Closed walks for free fermions on a graph of eight sites and ten bonds

Each site has one fermion mode, and the number of particles is free. Enclose the lowest eigenvalue E₀ of
  (a) H = (−2c₁†c₂ − 2c₁†c₃ + c₂†c₄ − 2c₃†c₄ − 2c₃†c₅ + c₄†c₆ − 2c₄†c₇ − 2c₅†c₇ − 2c₆†c₈ − 2c₇†c₈ + h.c.)
  (b) H = (−3c₁†c₂ − 3c₁†c₃ − 3c₂†c₄ − c₃†c₄ − 3c₃†c₅ − 3c₄†c₆ − c₄†c₇ − 3c₅†c₇ − 3c₆†c₈ − 3c₇†c₈ + h.c.)

Bounds, including intermediate ones, are rounded outwards (lower ones down, upper ones up). Percentages come from the rounded numbers as printed.

(a) Let T be the one-particle matrix. Filling its negative levels gives E₀ = (tr T − S)/2, with S = tr |T|. S is bounded through the traces of powers of T, which are sums over closed walks. Here tr T = 0. Applied to each site's unit vector, T, T² and T³ give
  site 1 (and 8, in another order): (0, −2, −2, 0, 0, 0, 0, 0), (8, 0, 0, 2, 4, 0, 0, 0), (0, −14, −28, 0, 0, 2, −12, 0)
  site 2 (and 6): (−2, 0, 0, 1, 0, 0, 0, 0), (0, 5, 2, 0, 0, 1, −2, 0), (−14, 0, 0, 6, 0, 0, 0, 2)
  site 3 (and 7): (−2, 0, 0, −2, −2, 0, 0, 0), (0, 2, 12, 0, 0, −2, 8, 0), (−28, 0, 0, −40, −40, 0, 0, −12)
  site 4: (0, 1, −2, 0, 0, 1, −2, 0), (2, 0, 0, 10, 8, 0, 0, 2), (0, 6, −40, 0, 0, 6, −40, 0)
  site 5: (0, 0, −2, 0, 0, 0, −2, 0), (4, 0, 0, 8, 8, 0, 0, 4), (0, 0, −40, 0, 0, 0, −40, 0)
Their squared norms add up to tr T² = 2·8 + 2·5 + 2·12 + 10 + 8 = 68, tr T⁴ = 2·84 + 2·34 + 2·216 + 172 + 160 = 1000 and tr T⁶ = 2·1128 + 2·236 + 2·4128 + 3272 + 3200 = 17456. By Hölder's inequality, √((tr T²)³/tr T⁴) ≤ S ≤ √(n tr T²) for n sites. That is √(68³/1000) ≤ S ≤ √(8·68), or 17.7322 ≤ S ≤ 23.3239.

By the rows' sums of absolute values, every level has a size x between 0 and 6. Sum over the levels a polynomial that is nonnegative there, and whose only odd power is x:
  (2x − 5)²(6 − x)(x + 11) = −4x⁴ + 339x² − 1445x + 1650, so S ≤ (−4·1000 + 339·68 + 1650·8)/1445 ≤ 22.3198
  (x² − 6x + 7)²(x² + 12x + 43) = x⁶ − 51x⁴ + 1191x² − 3024x + 2107, so S ≤ (17456 − 51·1000 + 1191·68 + 2107·8)/3024 ≤ 21.2633
Finally, E₀ = −S/2.

Hence −10.6317 ≤ E₀ ≤ −8.8661, a gap of 20% of the upper bound's depth below the spectrum's mean (at 0). Numerically (uncertified) E₀ ≈ −9.7501, so the upper bound has 50% of the slack.

(b) Here tr T = 0. Applied to each site's unit vector, T, T² and T³ give
  site 1 (and 8): (0, −3, −3, 0, 0, 0, 0, 0), (18, 0, 0, 12, 9, 0, 0, 0), (0, −90, −93, 0, 0, −36, −39, 0)
  site 2 (and 6): (−3, 0, 0, −3, 0, 0, 0, 0), (0, 18, 12, 0, 0, 9, 3, 0), (−90, 0, 0, −96, −45, 0, 0, −36)
  site 3 (and 7): (−3, 0, 0, −1, −3, 0, 0, 0), (0, 12, 19, 0, 0, 3, 10, 0), (−93, 0, 0, −74, −87, 0, 0, −39)
  site 4: (0, −3, −1, 0, 0, −3, −1, 0), (12, 0, 0, 20, 6, 0, 0, 12), (0, −96, −74, 0, 0, −96, −74, 0)
  site 5: (0, 0, −3, 0, 0, 0, −3, 0), (9, 0, 0, 6, 18, 0, 0, 9), (0, −45, −87, 0, 0, −45, −87, 0)
So tr T² = 2·18 + 2·18 + 2·19 + 20 + 18 = 148, tr T⁴ = 2·549 + 2·558 + 2·614 + 724 + 522 = 4688 and tr T⁶ = 2·19566 + 2·20637 + 2·23215 + 29384 + 19188 = 175408. By Hölder's inequality, √(148³/4688) ≤ S ≤ √(8·148), or 26.2965 ≤ S ≤ 34.4094.

Now x ≤ 8:
  (2x − 7)²(8 − x)(x + 15) = −4x⁴ + 627x² − 3703x + 5880, so S ≤ (−4·4688 + 627·148 + 5880·8)/3703 ≤ 32.6989
  (x² − 9x + 17)²(x² + 18x + 98) = x⁶ − 111x⁴ + 6051x² − 24786x + 28322, so S ≤ (175408 − 111·4688 + 6051·148 + 28322·8)/24786 ≤ 31.3550
Finally, E₀ = −S/2.

Hence −15.6775 ≤ E₀ ≤ −13.1482, a gap of 19% of the upper bound's depth below the spectrum's mean (at 0). Numerically E₀ ≈ −14.4035, so the lower bound has 50% of the slack.